Boundary terms in a cluster bound for the Hubbard model on a chain with hexagons and five sites per cell at n = 2/5

Spin-½ electrons move on an infinite one-dimensional lattice with sites A, B, C, D and E in each cell. Each cell's bonds, with the far end's cell offset in brackets, are of four types:
  α: A–E, B–E
  β: C–E, D–E
  γ: A–C(1), D–B(1)
  δ: B–A(1)
Coordination numbers are 3 for A and B, 2 for C and D, and 4 for E.

  H = −Σ_bonds t T_ij + Σ_sites U d_i,

with T_ij = Σ_σ (c†_iσ c_jσ + h.c.), n_i = n_i↑ + n_i↓ and d_i = n_i↑ n_i↓. Here t = 1 and U = 12. There are n = 2/5 electrons per site, or 2 per cell, and e is the ground-state energy per site.

Take the cluster B0 A1 E1 C2 E2, with sites numbered 1 to 5 in that order. Sites are named by position, so B1 is site B of cell 1. Which equalities between the means of equivalent operators raise its lower bound on e most, starting from equal weights?

Bounds are rounded outwards (lower ones down, upper ones up). Gaps and percentages come from the printed numbers.

Averaging a ground state over the lattice's symmetries keeps its energy and gives equivalent terms equal means. The equivalent sites are A ~ B and C ~ D. So if a cluster operator h has the same total coefficient, for each type of term, as one cell of H − μ Σ n_i, then 5e − 2μ = ⟨h⟩, which is at least the lowest level λ of h over all sectors of particle number and Sᶻ. Each bound has its own best μ, and a cluster's means refer to a mixture of the lowest states of h with the right density. The cluster has the bonds α 23, β 45, γ 24, δ 12. Equal weights give
  h = −2(T_23 + T_24 + T_45) − T_12 + 12(d_1 + d_2) + 24 d_4 + 6(d_3 + d_5) − μ[(n_1 + n_2) + 2 n_4 + 0.5(n_3 + n_5)],
and e ≥ −1.0404 at μ ≈ −0.62. The largest sector has 100 states. Some of the means that should agree are (uncertified)
  d_1 0.0002, d_2 0.019;
  n_1 0.110, n_2 0.559.

Upper bounds come from trial states. Uncorrelated sites, filled at random so as to minimize just the on-site terms, have energy 0. A Hartree–Fock state (local spins up to 0.24, a net spin of 0.20 per site) gives e ≤ −0.6990. Matrix-product states of bond dimension 16, 40 and 100 give e ≤ −0.7034, −0.7264 and −0.7387. A gap is the distance from a lower bound to −0.7387, relative to the energy 0.7387 gained over the uncorrelated sites.

If operators F and G are equivalent in the lattice, a multiple of F − G may be added to h, and the best one forces ⟨F⟩ = ⟨G⟩. We write X_ij = Σ_σ (c†_iσ c_jσ + h.c.) n_i,−σ. For the five types of operator whose means disagree most, among simple ones on up to three orbitals, imposing just the most violated relation gives
  n_2 − n_1, with mean 0.449: e ≥ −0.9748;
  X_21 − X_12, with mean 0.058: e ≥ −1.0230;
  X_35 − X_53, with mean 0.027: e ≥ −1.0398;
  d_2 − d_1, with mean 0.019: e ≥ −1.0160;
  n_3 − n_5, with mean 0.008: e ≥ −1.0403.
Each step below makes such trials and keeps the best, reoptimizing all coefficients. An arrow is a translation, and ~ another symmetry.
step | F | G | their sites | ⟨F⟩, ⟨G⟩ before | both after | lower bound | its rise as a share of the starting gap
1 | n_2 | n_1 | A1 ~ B0 | 0.559, 0.110 | 0.408 | −0.9748 | 22%
2 | d_2 | d_1 | A1 ~ B0 | 0.011, 0.001 | 0.005 | −0.9657 | 3.0%
3 | n_5 | n_3 | E2 → E1 | 0.473, 0.436 | 0.454 | −0.9654 | 0.1%
4 | d_3 | d_5 | E1 → E2 | 0.006, 0.003 | 0.005 | −0.9649 | 0.2%
5 | X_53 | X_35 | E2 E1 ~ E1 E2 | 0.076, 0.072 | 0.073 | −0.9648 | 0.03%

Step 5 brings in operators that h did not contain. Rounded to three decimals, the final certificate, at μ = −1.001, adds to h
  1.136(n_2 − n_1) + 8.424(d_2 − d_1) + 0.103(n_5 − n_3) + 3.855(d_3 − d_5) + 0.296(X_53 − X_35).
With 0, 1, 2, … electrons the lowest levels are about 0.00, −1.90, −2.822, −2.822, −2.19, 0.08, 3.80, 9.44, 20.21, 42.91, 70.01. The proved minimum gives e ≥ [−2.8218 − 1.001 × 2]/5 ≥ −0.9648.

Optimizing the weights of H's terms imposes 4 relations and gives −0.9649. Whole families add to that:
family | more relations | lower bound | share of that gap closed
+ X_ij | 2 | −0.9647 | 0.1%
+ the families on up to two orbitals together | 4 | −0.9647 | 0.1%
The single family's largest mismatch at the optimized weights is X_53 0.076 against X_35 0.072.
The family n_i d_j, with two relations, gains next to nothing alone and has no row. The last row took <0.1 s from a warm start, and the five chosen relations reach 99.9% of its gain over their starting point.

The gap 0.2260 of the best bound splits among the terms of H by the difference of their uncertified means:
term | coefficient per site | mean in the bound | in the best trial state | part of the gap
d_i on A and B | 4.8 | 0.0054 | 0.0023 | −0.015
d_i on C and D | 4.8 | 0.0022 | 0.0014 | −0.004
d_i on E | 2.4 | 0.0046 | 0.0061 | 0.004
T_ij on α bonds | −0.4 | 0.7845 | 0.5202 | 0.106
T_ij on β bonds | −0.4 | 0.7857 | 0.5633 | 0.089
T_ij on γ bonds | −0.4 | 0.6192 | 0.5981 | 0.008
T_ij on δ bonds | −0.2 | 0.6813 | 0.4937 | 0.038

Result: −0.9647 ≤ e ≤ −0.7387, a gap of 31%. The lower bound comes from adding the family X_ij, by a separate certificate that is not shown. The best mean-field energy found, −0.6990, is too high by 0.0397 to 0.2657.